# Squares built from the electrons' equations of motion: one C–H σ bond and one N–N π bond of diazirine

Diazirine (CH₂N₂, SMILES C1N=N1, with its heavy atoms numbered from the left). Bond lengths in Å: N2–N3 1.22; C–H5 1.08. We keep 4 electrons in 4 atom-centred combinations of RHF/cc-pVDZ orbitals, and freeze the other 18. They are 1 = sp(C→H5), 2 = s(H5), 3 = p(N2), 4 = p(N3). Only the Coulomb integrals (pp|qq) are kept, and the mean field of the others is included in h.

H = Σ h_pq E_pq + ½ Σ (pq|rs) (E_pq E_rs − δ_qr E_ps), where E_pq = a†_p↑ a_q↑ + a†_p↓ a_q↓. It is defined by these rounded integrals, in units of 10 millihartree, with h_pq = h_qp and (pq|rs) = (qp|rs) = (rs|pq). Any others are zero.
h11 = −169, h22 = −137, h33 = −149, h44 = −149, h12 = −41, h13 = 9, h14 = 9, h23 = −2, h24 = −2, h34 = −17
(11|11) = 83, (11|22) = 51, (11|33) = 31, (11|44) = 31, (22|22) = 80, (22|33) = 23, (22|44) = 23, (33|33) = 73, (33|44) = 39, (44|44) = 73

Proved bounds are rounded outwards, and the gaps between them come from the printed numbers. Means, estimates and other approximate numbers below are rounded one at a time, so a list of them can miss its exact total in the last digit, and one that shows as zero may just be small. The bounds and gains that are used to compare choices come from unrounded coefficients, so a proof with rounded ones can differ from them. Choices that are combined are tuned again together, so their gains do not simply add.

The aim is to bound the lowest energy E of 4 electrons from below, with one pair of squares for each spin orbital. Write a1 = a_1↑, s1↓ = 2 a†_1↓ a_1↓ − 1, z1 = E_11 − 1, T12 = E_12 + E_21 and |A|² = A†A. In these terms,
H = −406 − 14.5 z1 − 19.5 z3 − 19.5 z4 − 41 T12 + 9 T13 + 9 T14 − 2 T23 − 2 T24 − 17 T34 + 41.5 z1² + 40 z2² + 36.5 z3² + 36.5 z4² + 51 z1 z2 + 31 z1 z3 + 31 z1 z4 + 23 z2 z3 + 23 z2 z4 + 39 z3 z4

## A trial state

For an upper bound use a Gutzwiller state ψ. Start from the determinant with these molecular orbitals, given as unnormalized combinations of orbitals 1 to 4:
two electrons in each of (20, 19, −1, −1) and (−1, 3, 20, 20)
Expand it in occupations of the original orbitals, and multiply each term by g_p for every doubly occupied p, with g = (0.95, 0.75, 0.65, 0.65).
Summing exactly over its determinants gives, after rounding,
⟨z⟩ ≈ (0.14, −0.12, −0.01, −0.01), with the variances (0.41, 0.41, 0.30, 0.30)
⟨T12⟩ ≈ 1.93, ⟨T13⟩ ≈ −0.20, ⟨T14⟩ ≈ −0.20, ⟨T23⟩ ≈ 0.22, ⟨T24⟩ ≈ 0.22, ⟨T34⟩ ≈ 1.81
and E ≤ −498.20.

## The squares

The commutator [a_p, H] is a sum of hops h_pq a_q, plus a_p times the potential of the other electrons. Take an operator of that form, with adjustable coefficients:
B_p = (φ_p + Δ_p s_p↓) a_p + Σ f_pq a_q, with φ_p = v_p + Σ Λ_pq z_q, and both sums over q ≠ p.
If B_p were exactly [a_p, H − μN], and removing an electron from p and adding one to it each cost a sharp energy w, measured from the chemical potential μ, then w a_p + B_p and w a_p† − B_p† would both annihilate the ground state. Scaling w and B_p together only changes the weight of their squares, so our w needn't be that energy. So let G_p be (|w a_p + B_p|² + |w a_p† − B_p†|²)/4w, plus the same with the spins exchanged. Its terms with six fermion operators cancel, and expanding gives
G_p = w/2 + ½ Σ f_pq (1 − Λ_pq/2w) T_pq + Δ_p (2 z_p² − 1) + (1 + Δ_p/w) φ_p z_p + (Σ f_pq² + Δ_p² + φ_p²)/2w ≥ 0.
We allow an f_pq only where h_pq isn't zero. Then f_pq + f_qp ≈ 2 h_pq would pay for a whole hop, though it is usually best to pay for only part. Each Δ_p takes 2 Δ_p z_p² out of the repulsion, and the constant is least when w² ≈ Σ f_pq² + Δ_p² + v_p². Whatever hopping is left over can still be bounded by filling levels, and whatever repulsion is left over can be dropped, so long as it stays positive.

## Using only each orbital's own repulsion

Begin with every Λ = 0. For charges that add up to zero, the repulsion is at least about 15.0 Σ z², so equal Δ could be at most about 7.5. Tuning all the coefficients numerically, and keeping the best of five attempts after rounding, gives
w1 = 27.9, B1 = (−3.2 + 6.3 s1↓) a1 − 26.2 a2 + 5 a3 + 5 a4
w2 = 30, B2 = (4.6 + 8.7 s2↓) a2 − 28.1 a1 − 3.3 a3 − 3.3 a4
w3 = 17.4, B3 = (−0.4 + 8.4 s3↓) a3 + 3.1 a1 − 1.9 a2 − 14.7 a4
w4 = 17.4, B4 = (−0.4 + 8.4 s4↓) a4 + 3.1 a1 − 1.9 a2 − 14.7 a3

Expanded and rounded, without the terms that round to zero, these give
G1 ≈ 21.7 − 3.9 z1 − 13.1 T12 + 2.5 T13 + 2.5 T14 + 12.6 z1²
G2 ≈ 21.4 + 5.9 z2 − 14.1 T12 − 1.7 T23 − 1.7 T24 + 17.4 z2²
G3 ≈ 8.9 − 0.6 z3 + 1.6 T13 − T23 − 7.4 T34 + 16.8 z3²
G4 ≈ 8.9 − 0.6 z4 + 1.6 T14 − T24 − 7.4 T34 + 16.8 z4²

What the unrounded G leave is
H − Σ G ≈ −467 − 10.6 z1 − 5.9 z2 − 18.9 z3 − 18.9 z4 − 13.9 T12 + 5 T13 + 5 T14 + 0.6 T23 + 0.6 T24 − 2.3 T34 + 28.9 z1² + 22.6 z2² + 19.7 z3² + 19.7 z4² + 51 z1 z2 + 31 z1 z3 + 31 z1 z4 + 23 z2 z3 + 23 z2 z4 + 39 z3 z4
Exact elimination shows that its quadratic part W(z), before rounding, is nonnegative for charges that add up to zero, so we can drop the square W(z − m), with the tuned centre m = (0.09, −0.11, 0.01, 0.01), which has the same sum as z. With the unrounded coefficients, that leaves a constant of at least −415.1 and a matrix of terms in the E_pq whose eigenvalues, rounded down, are −27.32, −15.59, −15.57 and 6.51. Filling the lowest gives E ≥ −415.1 − 2·27.32 − 2·15.59 = −500.92.

The lower bound is at most 2.72 below the upper bound. Evaluating each nonnegative part in ψ shows where that slack lies.

| part | slack |
| --- | --- |
| G1 | 0.35 |
| G2 | 0.28 |
| G3 | 0.19 |
| G4 | 0.19 |
| the dropped square W(z − m) | 0.78 |
| the one-electron part, above its minimum | 0.92 |
| rounding of the total and of the rows above | 0.01 |

## Adding the other orbitals' charges

The Δ are limited by the patterns of charges on which W nearly vanishes, and it is smallest on about (0.0, 0.0, 1.0, −1.0). These squares make each charge fluctuate, but say nothing about how different charges are correlated, so the bound acts as if they fluctuated together in the cheapest way. A term Λ_pq lets G_p limit the covariance of z_p and z_q, so it should help most where the covariance that the bound assumes is furthest from that in ψ. The table has every pair. The last column is the gain from allowing that pair's two Λ (computed, allowing several squares for each orbital, and not proved).

| pair | covariance that the bound assumes | in ψ | gain |
| --- | --- | --- | --- |
| 1–2 | −0.37 | −0.40 | 0.51 |
| 1–3 | −0.01 | −0.01 | 0.00 |
| 1–4 | −0.01 | −0.01 | 0.00 |
| 2–3 | 0.01 | −0.01 | 0.00 |
| 2–4 | 0.01 | −0.01 | 0.00 |
| 3–4 | −0.26 | −0.29 | 0.39 |

A pair can help with others though not alone, so we start from all those in the table, and leave out each in turn, smallest gain first, if 90% of their combined gain remains. With several squares still allowed, all the pairs in the table would together gain about 0.53, and 1–2 alone gives 0.51 of that. Tuning again as before, with just one G for each orbital, gives
w1 = 44.3, B1 = (−4.5 + 12.3 s1↓ + 4.9 z2) a1 − 39.4 a2 + 7.1 a3 + 7.1 a4
w2 = 38.9, B2 = (5.6 + 18 s2↓ + 20.3 z1) a2 − 27.1 a1 − 3.6 a3 − 3.6 a4
w3 = 17.5, B3 = (−0.5 + 8.4 s3↓) a3 + 2.8 a1 − 1.6 a2 − 15 a4
w4 = 17.5, B4 = (−0.5 + 8.4 s4↓) a4 + 2.8 a1 − 1.6 a2 − 15 a3

Expanded and rounded, without the terms that round to zero, these give
G1 ≈ 30.4 − 5.7 z1 − 0.5 z2 − 18.6 T12 + 3.6 T13 + 3.6 T14 + 24.6 z1² + 0.3 z2² + 6.3 z1 z2
G2 ≈ 15.8 + 2.9 z1 + 8.2 z2 − 10 T12 − 1.8 T23 − 1.8 T24 + 5.3 z1² + 36 z2² + 29.7 z1 z2
G3 ≈ 9.1 − 0.7 z3 + 1.4 T13 − 0.8 T23 − 7.5 T34 + 16.8 z3²
G4 ≈ 9.1 − 0.7 z4 + 1.4 T14 − 0.8 T24 − 7.5 T34 + 16.8 z4²

What the unrounded G leave is
H − Σ G ≈ −470.4 − 11.7 z1 − 7.7 z2 − 18.8 z3 − 18.8 z4 − 12.4 T12 + 4.1 T13 + 4.1 T14 + 0.6 T23 + 0.6 T24 − 2 T34 + 11.6 z1² + 3.7 z2² + 19.7 z3² + 19.7 z4² + 15 z1 z2 + 31 z1 z3 + 31 z1 z4 + 23 z2 z3 + 23 z2 z4 + 39 z3 z4
Exact elimination shows that its quadratic part W(z), before rounding, is nonnegative for charges that add up to zero, so we can drop the square W(z − m), with the tuned centre m = (0.12, −0.08, −0.02, −0.02), which has the same sum as z. With the unrounded coefficients, that leaves a constant of at least −414.81 and a matrix of terms in the E_pq whose eigenvalues, rounded down, are −26.28, −16.49, −16.45 and 3.57. Filling the lowest gives E ≥ −414.81 − 2·26.28 − 2·16.49 = −500.35.

The lower bound is at most 2.15 below the upper bound. Evaluating each nonnegative part in ψ shows where that slack lies.

| part | slack |
| --- | --- |
| G1 | 0.48 |
| G2 | 0.33 |
| G3 | 0.16 |
| G4 | 0.16 |
| the dropped square W(z − m) | 0.24 |
| the one-electron part, above its minimum | 0.76 |
| rounding of the total and of the rows above | 0.02 |

## Result

So −500.35 ≤ E ≤ −498.20 is proved for this Hamiltonian. The window is 2.15 wide (about 22 millihartree). Diagonalizing in floating point gives E ≈ −498.33, which isn't part of the proof.

# The same method for H₅⁻ on a square lattice with spacing 0.85 Å

H₅⁻, on the sites (0,1), (1,0), (1,1), (1,2), (2,1) of a square lattice with spacing 0.85 Å. We keep all 6 electrons, in 5 atom-centred combinations of RHF/cc-pVDZ orbitals. They are 1 = s(H1), 2 = s(H2), 3 = s(H3), 4 = s(H4), 5 = s(H5). Only the Coulomb integrals (pp|qq) are kept, and the mean field of the others is included in h.

H = Σ h_pq E_pq + ½ Σ (pq|rs) (E_pq E_rs − δ_qr E_ps), where E_pq = a†_p↑ a_q↑ + a†_p↓ a_q↓. It is defined by these rounded integrals, in units of 10 millihartree, with h_pq = h_qp and (pq|rs) = (qp|rs) = (rs|pq). Any others are zero.
h11 = −192, h22 = −192, h33 = −250, h44 = −192, h55 = −192, h12 = −11, h13 = −31, h14 = −11, h15 = 14, h23 = −31, h24 = 14, h25 = −11, h34 = −31, h35 = −31, h45 = −11
(11|11) = 70, (11|22) = 35, (11|33) = 48, (11|44) = 35, (11|55) = 27, (22|22) = 70, (22|33) = 48, (22|44) = 27, (22|55) = 35, (33|33) = 105, (33|44) = 48, (33|55) = 48, (44|44) = 70, (44|55) = 35, (55|55) = 70

The aim is to bound the lowest energy E of 6 electrons from below, with one pair of squares for each spin orbital. Write a1 = a_1↑, s1↓ = 2 a†_1↓ a_1↓ − 1, z1 = E_11 − 1, T12 = E_12 + E_21 and |A|² = A†A. In these terms,
H = −632 − 12 z1 − 12 z2 − 5.5 z3 − 12 z4 − 12 z5 − 11 T12 − 31 T13 − 11 T14 + 14 T15 − 31 T23 + 14 T24 − 11 T25 − 31 T34 − 31 T35 − 11 T45 + 35 z1² + 35 z2² + 52.5 z3² + 35 z4² + 35 z5² + 35 z1 z2 + 48 z1 z3 + 35 z1 z4 + 27 z1 z5 + 48 z2 z3 + 27 z2 z4 + 35 z2 z5 + 48 z3 z4 + 48 z3 z5 + 35 z4 z5

## A trial state

For an upper bound use a Gutzwiller state ψ. Start from the determinant with these molecular orbitals, given as unnormalized combinations of orbitals 1 to 5:
two electrons in each of (50, 9, 25, 26, −14), (−14, 9, 25, 26, 50) and (7, 50, 10, −37, 7)
Expand it in occupations of the original orbitals, and multiply each term by g_p for every doubly occupied p, with g = (0.7, 0.7, 0.9, 0.7, 0.7).
Summing exactly over its determinants gives, after rounding,
⟨z⟩ ≈ (0.29, 0.27, −0.14, 0.29, 0.29), with the variances (0.37, 0.37, 0.45, 0.37, 0.37)
⟨T12⟩ ≈ 0.55, ⟨T13⟩ ≈ 0.99, ⟨T14⟩ ≈ 0.56, ⟨T15⟩ ≈ −1.35, ⟨T23⟩ ≈ 0.97, ⟨T24⟩ ≈ −1.38, ⟨T25⟩ ≈ 0.55, ⟨T34⟩ ≈ 0.95, ⟨T35⟩ ≈ 0.99, ⟨T45⟩ ≈ 0.56
and E ≤ −769.51.

## Using only each orbital's own repulsion

Begin with every Λ = 0. For charges that add up to zero, the repulsion is at least about 13.500 Σ z², so equal Δ could be at most about 6.7. Tuning all the coefficients numerically, and keeping the best of five attempts after rounding, gives
w1 = 26.1, B1 = (−9.4 + 6.7 s1↓) a1 − 7.3 a2 − 12.7 a3 − 7.3 a4 + 17.7 a5
w2 = 26.1, B2 = (−9.4 + 6.7 s2↓) a2 − 7.3 a1 − 12.7 a3 + 17.7 a4 − 7.3 a5
w3 = 74.9, B3 = (12.8 + 10.9 s3↓) a3 − 36.6 a1 − 36.6 a2 − 36.6 a4 − 36.6 a5
w4 = 26.1, B4 = (−9.4 + 6.7 s4↓) a4 − 7.3 a1 + 17.7 a2 − 12.7 a3 − 7.3 a5
w5 = 26.1, B5 = (−9.4 + 6.7 s5↓) a5 + 17.7 a1 − 7.3 a2 − 12.7 a3 − 7.3 a4

Expanded and rounded, without the terms that round to zero, these give
G1 ≈ 20 − 11.8 z1 − 3.7 T12 − 6.4 T13 − 3.7 T14 + 8.9 T15 + 13.4 z1²
G2 ≈ 20 − 11.8 z2 − 3.7 T12 − 6.4 T23 + 8.9 T24 − 3.7 T25 + 13.4 z2²
G3 ≈ 64.2 + 14.7 z3 − 18.3 T13 − 18.3 T23 − 18.3 T34 − 18.3 T35 + 21.8 z3²
G4 ≈ 20 − 11.8 z4 − 3.7 T14 + 8.9 T24 − 6.4 T34 − 3.7 T45 + 13.4 z4²
G5 ≈ 20 − 11.8 z5 + 8.9 T15 − 3.7 T25 − 6.4 T35 − 3.7 T45 + 13.4 z5²

What the unrounded G leave is
H − Σ G ≈ −776.4 − 0.2 z1 − 0.2 z2 − 20.2 z3 − 0.2 z4 − 0.2 z5 − 3.7 T12 − 6.4 T13 − 3.7 T14 − 3.7 T15 − 6.4 T23 − 3.7 T24 − 3.7 T25 − 6.4 T34 − 6.4 T35 − 3.7 T45 + 21.6 z1² + 21.6 z2² + 30.7 z3² + 21.6 z4² + 21.6 z5² + 35 z1 z2 + 48 z1 z3 + 35 z1 z4 + 27 z1 z5 + 48 z2 z3 + 27 z2 z4 + 35 z2 z5 + 48 z3 z4 + 48 z3 z5 + 35 z4 z5
Exact elimination shows that its quadratic part W(z), before rounding, is nonnegative for charges that add up to zero, so we can drop the square W(z − m), with the tuned centre m = (0.29, 0.29, −0.16, 0.29, 0.29), which has the same sum as z. With the unrounded coefficients, that leaves a constant of at least −948.67 and a matrix of terms in the E_pq whose eigenvalues, rounded down, are 10.83, 36.49, 36.49, 36.49 and 36.54. Filling the lowest gives E ≥ −948.67 + 2·10.83 + 2·36.49 + 2·36.49 = −781.05.

The lower bound is at most 11.54 below the upper bound.

| part | slack |
| --- | --- |
| G1 | 0.32 |
| G2 | 0.31 |
| G3 | 1.07 |
| G4 | 0.32 |
| G5 | 0.32 |
| the dropped square W(z − m) | 8.96 |
| the one-electron part, above its minimum | 0.23 |
| rounding of the total and of the rows above | 0.01 |

## Adding the other orbitals' charges

The Δ are limited by the patterns of charges on which W nearly vanishes, and it is smallest on about (1.0, −1.0, 0.0, −1.0, 1.0). The table has every pair. The last column is the gain from allowing that pair's two Λ (computed, allowing several squares for each orbital, and not proved).

| pair | covariance that the bound assumes | in ψ | gain |
| --- | --- | --- | --- |
| 1–2 | −0.29 | −0.04 | 1.63 |
| 1–3 | −0.10 | −0.12 | 0.00 |
| 1–4 | −0.29 | −0.04 | 1.63 |
| 1–5 | 0.34 | −0.18 | 3.78 |
| 2–3 | −0.10 | −0.11 | 0.00 |
| 2–4 | 0.34 | −0.18 | 3.78 |
| 2–5 | −0.29 | −0.04 | 1.63 |
| 3–4 | −0.10 | −0.11 | 0.00 |
| 3–5 | −0.10 | −0.12 | 0.00 |
| 4–5 | −0.29 | −0.04 | 1.63 |

A pair can help with others though not alone, so we start from all those in the table, and leave out each in turn, smallest gain first, if 90% of their combined gain remains. With several squares still allowed, all the pairs in the table would together gain about 7.60, and 1–5 and 2–4 alone give 7.59 of that. Tuning again as before, with just one G for each orbital, gives
w1 = 25.3, B1 = (−9 + 8.6 s1↓ − 3 z5) a1 − 6.8 a2 − 12.3 a3 − 6.8 a4 + 17.2 a5
w2 = 25.3, B2 = (−9 + 8.6 s2↓ − 3 z4) a2 − 6.8 a1 − 12.3 a3 + 17.2 a4 − 6.8 a5
w3 = 73, B3 = (14 + 10.9 s3↓) a3 − 35.6 a1 − 35.6 a2 − 35.6 a4 − 35.6 a5
w4 = 25.3, B4 = (−9 + 8.6 s4↓ − 3 z2) a4 − 6.8 a1 + 17.2 a2 − 12.3 a3 − 6.8 a5
w5 = 25.3, B5 = (−9 + 8.6 s5↓ − 3 z1) a5 + 17.2 a1 − 6.8 a2 − 12.3 a3 − 6.8 a4

Expanded and rounded, without the terms that round to zero, these give
G1 ≈ 17.8 − 12.1 z1 + 1.1 z5 − 3.4 T12 − 6.2 T13 − 3.4 T14 + 9.1 T15 + 17.2 z1² + 0.2 z5² − 4 z1 z5
G2 ≈ 17.8 − 12.1 z2 + 1.1 z4 − 3.4 T12 − 6.2 T23 + 9.1 T24 − 3.4 T25 + 17.2 z2² + 0.2 z4² − 4 z2 z4
G3 ≈ 62.5 + 16.1 z3 − 17.8 T13 − 17.8 T23 − 17.8 T34 − 17.8 T35 + 21.8 z3²
G4 ≈ 17.8 + 1.1 z2 − 12.1 z4 − 3.4 T14 + 9.1 T24 − 6.2 T34 − 3.4 T45 + 0.2 z2² + 17.2 z4² − 4 z2 z4
G5 ≈ 17.8 + 1.1 z1 − 12.1 z5 + 9.1 T15 − 3.4 T25 − 6.2 T35 − 3.4 T45 + 0.2 z1² + 17.2 z5² − 4 z1 z5

What the unrounded G leave is
H − Σ G ≈ −765.6 − z1 − z2 − 21.6 z3 − z4 − z5 − 4.2 T12 − 7.1 T13 − 4.2 T14 − 4.2 T15 − 7.1 T23 − 4.2 T24 − 4.2 T25 − 7.1 T34 − 7.1 T35 − 4.2 T45 + 17.6 z1² + 17.6 z2² + 30.7 z3² + 17.6 z4² + 17.6 z5² + 35 z1 z2 + 48 z1 z3 + 35 z1 z4 + 35 z1 z5 + 48 z2 z3 + 35 z2 z4 + 35 z2 z5 + 48 z3 z4 + 48 z3 z5 + 35 z4 z5
Exact elimination shows that its quadratic part W(z), before rounding, is nonnegative for charges that add up to zero, so we can drop the square W(z − m), with the tuned centre m = (0.22, 0.22, 0.14, 0.21, 0.21), which has the same sum as z. With the unrounded coefficients, that leaves a constant of at least −956.72 and a matrix of terms in the E_pq whose eigenvalues, rounded down, are 11.44, 40.05, 40.09, 40.09 and 40.09. Filling the lowest gives E ≥ −956.72 + 2·11.44 + 2·40.05 + 2·40.09 = −773.56.

The lower bound is at most 4.05 below the upper bound.

| part | slack |
| --- | --- |
| G1 | 0.58 |
| G2 | 0.58 |
| G3 | 1.09 |
| G4 | 0.59 |
| G5 | 0.58 |
| the dropped square W(z − m) | 0.27 |
| the one-electron part, above its minimum | 0.35 |
| rounding of the total and of the rows above | 0.01 |

## Result

So −773.56 ≤ E ≤ −769.51 is proved for this Hamiltonian. The window is 4.05 wide (about 41 millihartree). Diagonalizing in floating point gives E ≈ −769.88, which isn't part of the proof.

# The same method for H₅⁻ on a square lattice with spacing 1.50 Å

H₅⁻, on the sites (0,1), (1,0), (1,1), (1,2), (2,1) of a square lattice with spacing 1.50 Å. We keep all 6 electrons, in 5 atom-centred combinations of RHF/cc-pVDZ orbitals. They are 1 = s(H1), 2 = s(H2), 3 = s(H3), 4 = s(H4), 5 = s(H5). Only the Coulomb integrals (pp|qq) are kept, and the mean field of the others is included in h.

H = Σ h_pq E_pq + ½ Σ (pq|rs) (E_pq E_rs − δ_qr E_ps), where E_pq = a†_p↑ a_q↑ + a†_p↓ a_q↓. It is defined by these rounded integrals, in units of 10 millihartree, with h_pq = h_qp and (pq|rs) = (qp|rs) = (rs|pq). Any others are zero.
h11 = −149, h22 = −149, h33 = −183, h44 = −149, h55 = −149, h12 = −3, h13 = −12, h14 = −3, h15 = 4, h23 = −12, h24 = 4, h25 = −3, h34 = −12, h35 = −12, h45 = −3
(11|11) = 61, (11|22) = 24, (11|33) = 33, (11|44) = 24, (11|55) = 18, (22|22) = 61, (22|33) = 33, (22|44) = 18, (22|55) = 24, (33|33) = 77, (33|44) = 33, (33|55) = 33, (44|44) = 61, (44|55) = 24, (55|55) = 61

The aim is to bound the lowest energy E of 6 electrons from below, with one pair of squares for each spin orbital. Write a1 = a_1↑, s1↓ = 2 a†_1↓ a_1↓ − 1, z1 = E_11 − 1, T12 = E_12 + E_21 and |A|² = A†A. In these terms,
H = −515 − 19.5 z1 − 19.5 z2 − 12.5 z3 − 19.5 z4 − 19.5 z5 − 3 T12 − 12 T13 − 3 T14 + 4 T15 − 12 T23 + 4 T24 − 3 T25 − 12 T34 − 12 T35 − 3 T45 + 30.5 z1² + 30.5 z2² + 38.5 z3² + 30.5 z4² + 30.5 z5² + 24 z1 z2 + 33 z1 z3 + 24 z1 z4 + 18 z1 z5 + 33 z2 z3 + 18 z2 z4 + 24 z2 z5 + 33 z3 z4 + 33 z3 z5 + 24 z4 z5

## A trial state

For an upper bound use a Gutzwiller state ψ. Start from the determinant with these molecular orbitals, given as unnormalized combinations of orbitals 1 to 5:
two electrons in each of (5, 1, 2, 3, −1), (−1, 1, 2, 3, 5) and (1, 5, 1, −3, 1)
Expand it in occupations of the original orbitals, and multiply each term by g_p for every doubly occupied p, with g = (0.4, 0.4, 0.8, 0.4, 0.4).
Summing exactly over its determinants gives, after rounding,
⟨z⟩ ≈ (0.27, 0.27, −0.08, 0.27, 0.27), with the variances (0.27, 0.27, 0.41, 0.27, 0.27)
⟨T12⟩ ≈ 0.47, ⟨T13⟩ ≈ 0.92, ⟨T14⟩ ≈ 0.47, ⟨T15⟩ ≈ −1.14, ⟨T23⟩ ≈ 0.92, ⟨T24⟩ ≈ −1.14, ⟨T25⟩ ≈ 0.47, ⟨T34⟩ ≈ 0.92, ⟨T35⟩ ≈ 0.92, ⟨T45⟩ ≈ 0.47
and E ≤ −549.80.

## Using only each orbital's own repulsion

Begin with every Λ = 0. For charges that add up to zero, the repulsion is at least about 15.500 Σ z², so equal Δ could be at most about 7.7. Tuning all the coefficients numerically, and keeping the best of five attempts after rounding, gives
w1 = 11.2, B1 = (−5.5 + 7.7 s1↓) a1 − 2.1 a2 − 5.3 a3 − 2.1 a4 + 4.9 a5
w2 = 11.2, B2 = (−5.5 + 7.7 s2↓) a2 − 2.1 a1 − 5.3 a3 + 4.9 a4 − 2.1 a5
w3 = 32.8, B3 = (6.6 + 8.7 s3↓) a3 − 15.6 a1 − 15.6 a2 − 15.6 a4 − 15.6 a5
w4 = 11.2, B4 = (−5.5 + 7.7 s4↓) a4 − 2.1 a1 + 4.9 a2 − 5.3 a3 − 2.1 a5
w5 = 11.2, B5 = (−5.5 + 7.7 s5↓) a5 + 4.9 a1 − 2.1 a2 − 5.3 a3 − 2.1 a4

Expanded and rounded, without the terms that round to zero, these give
G1 ≈ 4.6 − 9.3 z1 − 1.1 T12 − 2.7 T13 − 1.1 T14 + 2.5 T15 + 15.4 z1²
G2 ≈ 4.6 − 9.3 z2 − 1.1 T12 − 2.7 T23 + 2.5 T24 − 1.1 T25 + 15.4 z2²
G3 ≈ 24.4 + 8.4 z3 − 7.8 T13 − 7.8 T23 − 7.8 T34 − 7.8 T35 + 17.4 z3²
G4 ≈ 4.6 − 9.3 z4 − 1.1 T14 + 2.5 T24 − 2.7 T34 − 1.1 T45 + 15.4 z4²
G5 ≈ 4.6 − 9.3 z5 + 2.5 T15 − 1.1 T25 − 2.7 T35 − 1.1 T45 + 15.4 z5²

What the unrounded G leave is
H − Σ G ≈ −557.8 − 10.2 z1 − 10.2 z2 − 20.9 z3 − 10.2 z4 − 10.2 z5 − 0.9 T12 − 1.6 T13 − 0.9 T14 − 0.9 T15 − 1.6 T23 − 0.9 T24 − 0.9 T25 − 1.6 T34 − 1.6 T35 − 0.9 T45 + 15.1 z1² + 15.1 z2² + 21.1 z3² + 15.1 z4² + 15.1 z5² + 24 z1 z2 + 33 z1 z3 + 24 z1 z4 + 18 z1 z5 + 33 z2 z3 + 18 z2 z4 + 24 z2 z5 + 33 z3 z4 + 33 z3 z5 + 24 z4 z5
Exact elimination shows that its quadratic part W(z), before rounding, is nonnegative for charges that add up to zero, so we can drop the square W(z − m), with the tuned centre m = (0.29, 0.29, −0.16, 0.29, 0.29), which has the same sum as z. With the unrounded coefficients, that leaves a constant of at least −628.7 and a matrix of terms in the E_pq whose eigenvalues, rounded down, are 7.04, 13.29, 13.29, 13.29 and 13.32. Filling the lowest gives E ≥ −628.7 + 2·7.04 + 2·13.29 + 2·13.29 = −561.46.

The lower bound is at most 11.66 below the upper bound.

| part | slack |
| --- | --- |
| G1 | 1.13 |
| G2 | 1.13 |
| G3 | 2.36 |
| G4 | 1.13 |
| G5 | 1.13 |
| the dropped square W(z − m) | 4.51 |
| the one-electron part, above its minimum | 0.27 |

## Adding the other orbitals' charges

The Δ are limited by the patterns of charges on which W nearly vanishes, and it is smallest on about (−0.6, 1.0, −0.7, 1.0, −0.6). The table has every pair. The last column is the gain from allowing that pair's two Λ (computed, allowing several squares for each orbital, and not proved).

| pair | covariance that the bound assumes | in ψ | gain |
| --- | --- | --- | --- |
| 1–2 | −0.10 | −0.03 | 0.29 |
| 1–3 | −0.09 | −0.10 | 0.02 |
| 1–4 | −0.10 | −0.03 | 0.29 |
| 1–5 | 0.14 | −0.10 | 1.02 |
| 2–3 | −0.09 | −0.10 | 0.02 |
| 2–4 | 0.14 | −0.10 | 1.02 |
| 2–5 | −0.10 | −0.03 | 0.29 |
| 3–4 | −0.09 | −0.10 | 0.02 |
| 3–5 | −0.09 | −0.10 | 0.02 |
| 4–5 | −0.10 | −0.03 | 0.29 |

A pair can help with others though not alone, so we start from all those in the table, and leave out each in turn, smallest gain first, if 90% of their combined gain remains. With several squares still allowed, all the pairs in the table would together gain about 2.11, and 1–5 and 2–4 alone give 2.05 of that. Tuning again as before, with just one G for each orbital, gives
w1 = 12.3, B1 = (−5.8 + 9.1 s1↓ − 1.7 z5) a1 − 1.9 a2 − 5.8 a3 − 1.9 a4 + 4.8 a5
w2 = 12.3, B2 = (−5.8 + 9.1 s2↓ − 1.7 z4) a2 − 1.9 a1 − 5.8 a3 + 4.8 a4 − 1.9 a5
w3 = 30.8, B3 = (6.7 + 8.7 s3↓) a3 − 14.6 a1 − 14.6 a2 − 14.6 a4 − 14.6 a5
w4 = 12.3, B4 = (−5.8 + 9.1 s4↓ − 1.7 z2) a4 − 1.9 a1 + 4.8 a2 − 5.8 a3 − 1.9 a5
w5 = 12.3, B5 = (−5.8 + 9.1 s5↓ − 1.7 z1) a5 + 4.8 a1 − 1.9 a2 − 5.8 a3 − 1.9 a4

Expanded and rounded, without the terms that round to zero, these give
G1 ≈ 4.4 − 10.1 z1 + 0.8 z5 − T12 − 2.9 T13 − T14 + 2.6 T15 + 18.2 z1² + 0.1 z5² − 3 z1 z5
G2 ≈ 4.4 − 10.1 z2 + 0.8 z4 − T12 − 2.9 T23 + 2.6 T24 − T25 + 18.2 z2² + 0.1 z4² − 3 z2 z4
G3 ≈ 22.5 + 8.6 z3 − 7.3 T13 − 7.3 T23 − 7.3 T34 − 7.3 T35 + 17.4 z3²
G4 ≈ 4.4 + 0.8 z2 − 10.1 z4 − T14 + 2.6 T24 − 2.9 T34 − T45 + 0.1 z2² + 18.2 z4² − 3 z2 z4
G5 ≈ 4.4 + 0.8 z1 − 10.1 z5 + 2.6 T15 − T25 − 2.9 T35 − T45 + 0.1 z1² + 18.2 z5² − 3 z1 z5

What the unrounded G leave is
H − Σ G ≈ −555 − 10.2 z1 − 10.2 z2 − 21.1 z3 − 10.2 z4 − 10.2 z5 − 1.1 T12 − 1.8 T13 − 1.1 T14 − 1.1 T15 − 1.8 T23 − 1.1 T24 − 1.1 T25 − 1.8 T34 − 1.8 T35 − 1.1 T45 + 12.2 z1² + 12.2 z2² + 21.1 z3² + 12.2 z4² + 12.2 z5² + 24 z1 z2 + 33 z1 z3 + 24 z1 z4 + 23.9 z1 z5 + 33 z2 z3 + 23.9 z2 z4 + 24 z2 z5 + 33 z3 z4 + 33 z3 z5 + 24 z4 z5
Exact elimination shows that its quadratic part W(z), before rounding, is nonnegative for charges that add up to zero, so we can drop the square W(z − m), with the tuned centre m = (0.08, 0.08, 0.67, 0.08, 0.09), which has the same sum as z. With the unrounded coefficients, that leaves a constant of at least −670.55 and a matrix of terms in the E_pq whose eigenvalues, rounded down, are 13.6, 20.91, 20.97, 20.97 and 20.97. Filling the lowest gives E ≥ −670.55 + 2·13.6 + 2·20.91 + 2·20.97 = −559.59.

The lower bound is at most 9.79 below the upper bound.

| part | slack |
| --- | --- |
| G1 | 1.68 |
| G2 | 1.68 |
| G3 | 2.31 |
| G4 | 1.68 |
| G5 | 1.68 |
| the dropped square W(z − m) | 0.33 |
| the one-electron part, above its minimum | 0.41 |
| rounding of the total and of the rows above | 0.02 |

## Result

So −559.59 ≤ E ≤ −549.80 is proved for this Hamiltonian. The window is 9.79 wide (about 98 millihartree). Diagonalizing in floating point gives E ≈ −550.64, which isn't part of the proof.